Envelope bounds from Coulomb and oscillator tangents

(a) A particle in three dimensions has H = −∇² + V with V = ln(r² + 1) + √(r² + 1)/2 (ħ²/2m = 1). E(n, ℓ) is the level with n radial nodes and angular momentum ℓ. Enclose E(0, 1), E(0, 2) and E(0, 8).
(b) As in (a), with V = 4 ln(r² + 1) + √(r² + 1)/2.
(c) As in (a), with V = 8 ln(r² + 1) + √(r² + 1)/2.

Bounds are rounded outwards (lower ones down, upper ones up). Percentage gaps come from the rounded numbers as printed.

(a) Here V′ = 2r/(r² + 1) + r/(2√(r² + 1)), and
  (r²V′)′ = r²(2r² + 3)/(2(r² + 1)^(3/2)) + 2r²(r² + 3)/(r² + 1)² ≥ 0
  (V′/r)′ = −r/(2(r² + 1)^(3/2)) − 4r/(r² + 1)² ≤ 0
So V is convex in −1/r and concave in r². It lies above each tangent A − Z/r, with levels A − Z²/(2n + 2ℓ + 2)², and below each tangent B + ω²r², with levels B + ω(4n + 2ℓ + 3).

E(0, 1). The best Coulomb contact solves r³V′ = 8, near r = 1.84. At r = 7/4, Z = r²V′ = 343/130 + 343√65/2080 and A = V + rV′ = 98/65 + 57√65/260 + ln(65/16), so E ≥ 98/65 + 57√65/260 + ln(65/16) − (343/520 + 343√65/8320)² > 3.69. For the oscillator r³V′ = 25/2 near 2.18. At r = 2, ω² = V′/(2r) = 1/5 + √5/20 and B = V − rV′/2 = −4/5 + 3√5/10 + ln 5, so E ≤ −4/5 + 3√5/10 + ln 5 + 5√(1/5 + √5/20) < 4.28.

E(0, 2). The best Coulomb contact solves r³V′ = 18, near r = 2.50. At r = 5/2, Z = r²V′ = 125/29 + 125√29/232 and A = V + rV′ = 50/29 + 27√29/58 + ln(29/4), so E ≥ 50/29 + 27√29/58 + ln(29/4) − (125/174 + 125√29/1392)² > 4.76. For the oscillator r³V′ = 49/2 near 2.81. At r = 3, ω² = V′/(2r) = 1/10 + √10/40 and B = V − rV′/2 = −9/10 + 11√10/40 + ln 10, so E ≤ −9/10 + 11√10/40 + ln 10 + 7√(1/10 + √10/40) < 5.24.

E(0, 8). The best Coulomb contact solves r³V′ = 162, near r = 5.81. At r = 17/3, Z = r²V′ = 4913/447 + 4913√298/5364 and A = V + rV′ = 289/149 + 587√298/1788 + ln(298/9), so E ≥ 289/149 + 587√298/1788 + ln(298/9) − (4913/8046 + 4913√298/96552)² > 8.88. For the oscillator r³V′ = 361/2 near 6.05. At r = 6, ω² = V′/(2r) = 1/37 + √37/148 and B = V − rV′/2 = −36/37 + 19√37/74 + ln 37, so E ≤ −36/37 + 19√37/74 + ln 37 + 19√(1/37 + √37/148) < 9.16.

The bounds, and their gap as a share of the state's kinetic energy, are
level | lower | upper | numerical (uncertified) | kinetic energy (uncertified) | gap
E(0, 1) | 3.69 | 4.28 | 4.082 | 1.25 | 47%
E(0, 2) | 4.76 | 5.24 | 5.063 | 1.50 | 32%
E(0, 8) | 8.88 | 9.16 | 9.062 | 2.45 | 11%

(b) Here V′ = 8r/(r² + 1) + r/(2√(r² + 1)), and
  (r²V′)′ = r²(2r² + 3)/(2(r² + 1)^(3/2)) + 8r²(r² + 3)/(r² + 1)² ≥ 0
  (V′/r)′ = −r/(2(r² + 1)^(3/2)) − 16r/(r² + 1)² ≤ 0
So V is convex in −1/r and concave in r².

E(0, 1). The best Coulomb contact solves r³V′ = 8, near r = 1.23. At r = 5/4, Z = r²V′ = 250/41 + 125√41/1312 and A = V + rV′ = 200/41 + 33√41/164 + 4 ln(41/16), so E ≥ 200/41 + 33√41/164 + 4 ln(41/16) − (125/82 + 125√41/5248)² > 7.11. For the oscillator r³V′ = 25/2 near 1.44. At r = 3/2, ω² = V′/(2r) = 16/13 + √13/26 and B = V − rV′/2 = −36/13 + 17√13/104 + 4 ln(13/4), so E ≤ −36/13 + 17√13/104 + 4 ln(13/4) + 5√(16/13 + √13/26) < 8.39.

E(0, 2). The best Coulomb contact solves r³V′ = 18, near r = 1.66. At r = 5/3, Z = r²V′ = 500/51 + 125√34/612 and A = V + rV′ = 100/17 + 4 ln(34/9) + 59√34/204, so E ≥ 100/17 + 4 ln(34/9) + 59√34/204 − (250/153 + 125√34/3672)² > 9.52. For the oscillator r³V′ = 49/2 near 1.87. At r = 2, ω² = V′/(2r) = 4/5 + √5/20 and B = V − rV′/2 = −16/5 + 3√5/10 + 4 ln 5, so E ≤ −16/5 + 3√5/10 + 4 ln 5 + 7√(4/5 + √5/20) < 10.60.

E(0, 8). The best Coulomb contact solves r³V′ = 162, near r = 4.12. At r = 4, Z = r²V′ = 512/17 + 32√17/17 and A = V + rV′ = 128/17 + 33√17/34 + 4 ln 17, so E ≥ 128/17 + 33√17/34 + 4 ln 17 − (256/153 + 16√17/153)² > 18.43. For the oscillator r³V′ = 361/2 near 4.32. At r = 9/2, ω² = V′/(2r) = 16/85 + √85/170 and B = V − rV′/2 = −324/85 + 4 ln(85/4) + 89√85/680, so E ≤ −324/85 + 4 ln(85/4) + 89√85/680 + 19√(16/85 + √85/170) < 18.98.

The bounds, and their gap as a share of the state's kinetic energy, are
level | lower | upper | numerical (uncertified) | kinetic energy (uncertified) | gap
E(0, 1) | 7.11 | 8.39 | 7.996 | 2.80 | 46%
E(0, 2) | 9.52 | 10.60 | 10.190 | 3.36 | 32%
E(0, 8) | 18.43 | 18.98 | 18.723 | 4.81 | 11%

(c) Here V′ = 16r/(r² + 1) + r/(2√(r² + 1)), and
  (r²V′)′ = r²(2r² + 3)/(2(r² + 1)^(3/2)) + 16r²(r² + 3)/(r² + 1)² ≥ 0
  (V′/r)′ = −r/(2(r² + 1)^(3/2)) − 32r/(r² + 1)² ≤ 0
So V is convex in −1/r and concave in r².

E(0, 1). The best Coulomb contact solves r³V′ = 8, near r = 0.986. At r = 1, Z = r²V′ = 8 + √2/4 and A = V + rV′ = 8 + 3√2/4 + 8 ln 2, so E ≥ 8 + 3√2/4 + 8 ln 2 − (2 + √2/16)² > 10.24. For the oscillator r³V′ = 25/2 near 1.15. At r = 5/4, ω² = V′/(2r) = 128/41 + √41/41 and B = V − rV′/2 = −200/41 + 57√41/656 + 8 ln(41/16), so E ≤ −200/41 + 57√41/656 + 8 ln(41/16) + 5√(128/41 + √41/41) < 12.26.

E(0, 2). The best Coulomb contact solves r³V′ = 18, near r = 1.30. At r = 4/3, Z = r²V′ = 3232/225 and A = V + rV′ = 1741/150 + 8 ln(25/9), so E ≥ 1741/150 + 8 ln(25/9) − (1616/675)² > 14.04. For the oscillator r³V′ = 49/2 near 1.46. At r = 3/2, ω² = V′/(2r) = 32/13 + √13/26 and B = V − rV′/2 = −72/13 + 17√13/104 + 8 ln(13/4), so E ≤ −72/13 + 17√13/104 + 8 ln(13/4) + 7√(32/13 + √13/26) < 15.77.

E(0, 8). The best Coulomb contact solves r³V′ = 162, near r = 3.18. At r = 13/4, Z = r²V′ = 8788/185 + 2197√185/5920 and A = V + rV′ = 2704/185 + 177√185/740 + 8 ln(185/16), so E ≥ 2704/185 + 177√185/740 + 8 ln(185/16) − (4394/1665 + 2197√185/106560)² > 28.92. For the oscillator r³V′ = 361/2 near 3.33. At r = 7/2, ω² = V′/(2r) = 32/53 + √53/106 and B = V − rV′/2 = −392/53 + 57√53/424 + 8 ln(53/4), so E ≤ −392/53 + 57√53/424 + 8 ln(53/4) + 19√(32/53 + √53/106) < 29.84.

The bounds, and their gap as a share of the state's kinetic energy, are
level | lower | upper | numerical (uncertified) | kinetic energy (uncertified) | gap
E(0, 1) | 10.24 | 12.26 | 11.709 | 4.43 | 46%
E(0, 2) | 14.04 | 15.77 | 15.203 | 5.46 | 32%
E(0, 8) | 28.92 | 29.84 | 29.391 | 8.06 | 11%